The Neumann gap of a polyomino of 25 squares

· · · · · · A B ·
C · D · · · · E F
G H I · J · K L ·
M N O P Q R S T U
V · W · X · · · Y

With ∂ψ/∂n = 0 on the boundary of these 25 unit squares, the continuum −∇² has λ₁ = 0. Bound λ₂. How good are the upper bounds from its area and moments?

Bounds are rounded outwards (lower ones down, upper ones up). Widths and ratios come from the printed bounds.

Let m be the mean of ψ on a square. Over adjacent pairs, Σ(m − m′)² ≤ ∫|∇ψ|², and the variance within the squares is at most ∫|∇ψ|²/π². Adding the variances between and within them gives 1/λ₂ ≤ 1/a + 1/π², where a is the gap of the squares' graph Laplacian.

Dropping GM, HN and LT leaves a tree. Join every pair of squares by its path. By Cauchy–Schwarz, 25/a is at most the largest total length of the paths through one link.

link | smaller side | sizes | each side's summed distances to it | total length
QR | ABEFKLRSTUY | 11, 14 | 35, 42 | 11×14 + 14×35 + 11×42 = 1106
PQ | CDGHIMNOPVW | 11, 14 | 29, 48 | 11×14 + 14×29 + 11×48 = 1088
RS | ABEFKLSTUY | 10, 15 | 25, 56 | 10×15 + 15×25 + 10×56 = 1085
OP | CDGHIMNOVW | 10, 15 | 19, 62 | 10×15 + 15×19 + 10×62 = 1055
KS | ABEFKL | 6, 19 | 13, 77 | 6×19 + 19×13 + 6×77 = 823
KL | ABEFL | 5, 20 | 8, 96 | 5×20 + 20×8 + 5×96 = 740
IO | CDGHI | 5, 20 | 7, 84 | 5×20 + 20×7 + 5×84 = 660
EL | ABEF | 4, 21 | 4, 116 | 4×21 + 21×4 + 4×116 = 632
HI | CGH | 3, 22 | 3, 105 | 3×22 + 22×3 + 3×105 = 447
NO | MNV | 3, 22 | 3, 90 | 3×22 + 22×3 + 3×90 = 402
ST | TUY | 3, 22 | 3, 90 | 3×22 + 22×3 + 3×90 = 402
BE | AB | 2, 23 | 1, 138 | 2×23 + 23×1 + 2×138 = 345
GH | CG | 2, 23 | 1, 127 | 2×23 + 23×1 + 2×127 = 323
MN | MV | 2, 23 | 1, 112 | 2×23 + 23×1 + 2×112 = 293
TU | UY | 2, 23 | 1, 112 | 2×23 + 23×1 + 2×112 = 293
AB | A | 1, 24 | 0, 161 | 24 + 161 = 185
CG | C | 1, 24 | 0, 150 | 24 + 150 = 174
EF | F | 1, 24 | 0, 140 | 24 + 140 = 164
MV | V | 1, 24 | 0, 135 | 24 + 135 = 159
UY | Y | 1, 24 | 0, 135 | 24 + 135 = 159
DI | D | 1, 24 | 0, 110 | 24 + 110 = 134
OW | W | 1, 24 | 0, 95 | 24 + 95 = 119
JQ | J | 1, 24 | 0, 87 | 24 + 87 = 111
QX | X | 1, 24 | 0, 87 | 24 + 87 = 111

So a ≥ 25/1106 and λ₂ ≥ 0.0225. The full Laplacian has the diagonal (1, 2, 1, 1, 3, 1, 3, 3, 3, 1, 2, 3, 3, 3, 4, 2, 4, 2, 3, 3, 2, 1, 1, 1, 1). With 0.0365 taken off it, the pivots are 0.964, 0.926, 0.964, 0.964, 1.88, 0.432, 1.93, 2.44, 1.52, 0.964, 1.96, 1.27, 2.30, 1.74, 2.26, 1.52, 2.27, 1.52, 1.59, 0.946, 0.906, 0.204, −0.146, 1.18, 0.00042. Only W's is negative, so a > 0.0365 and λ₂ ≥ 0.0363. From above, try a bilinear ψ with these corner values:

  ·   ·   ·   ·   ·   ·  24  24  23   ·
−21 −22 −19 −19   ·   ·  24  23  22  22
−21 −21 −18 −18  −1  −2  16  19  21  22
−21 −20 −18 −14  −4   1  12  17  19  20
−21 −20 −17 −13  −4   1  10  16  19  20
−21 −21 −15 −16  −1  −2   ·   ·  20  20

Summed from A to Y, ∫|∇ψ|² = (4 + 12 + 4 + 6 + 48 + 4 + 4 + 40 + 64 + 60 + 154 + 48 + 6 + 40 + 102 + 544 + 150 + 610 + 196 + 40 + 6 + 4 + 40 + 60 + 4)/6 = 375, ∫ψ² = (20308 + 19050 + 16258 + 12324 + 16278 + 17032 + 15502 + 13360 + 10432 + 102 + 9292 + 13020 + 15132 + 12676 + 8700 + 3028 + 156 + 1600 + 6904 + 11362 + 13692 + 15502 + 8386 + 102 + 14044)/36 = 45707/6 and ∫ψ = 3/4. Without its mean, ψ gives λ₂ ≤ 0.0493. On triangles of diameter h, Crouzeix–Raviart elements with Liu's correction, and conforming linear ones, give these lower and upper bounds:

h | edges | lower | upper | width/upper | time
1 | 173 | 0.0383 | 0.0500 | 23% | 10 ms
1/2 | 646 | 0.0414 | 0.0462 | 10% | 20 ms
1/4 | 2492 | 0.0427 | 0.0447 | 4.5% | 50 ms
1/8 | 9784 | 0.04329 | 0.04406 | 1.7% | 0.4 s (also bounding λ₃ to λ₆)

From the picture's lower left corner, the centroid is (9/2, 107/50), the variances of x and y are 2377/300 and 10753/7500, and their covariance is 3/5. So x, less its mean, gives λ₂ ≤ 0.127, which is 2.9 times the table's 0.04406. The disc of equal area (Szegő–Weinberger) gives 1.8412²π/25 ≤ 0.427, or 9.7 times.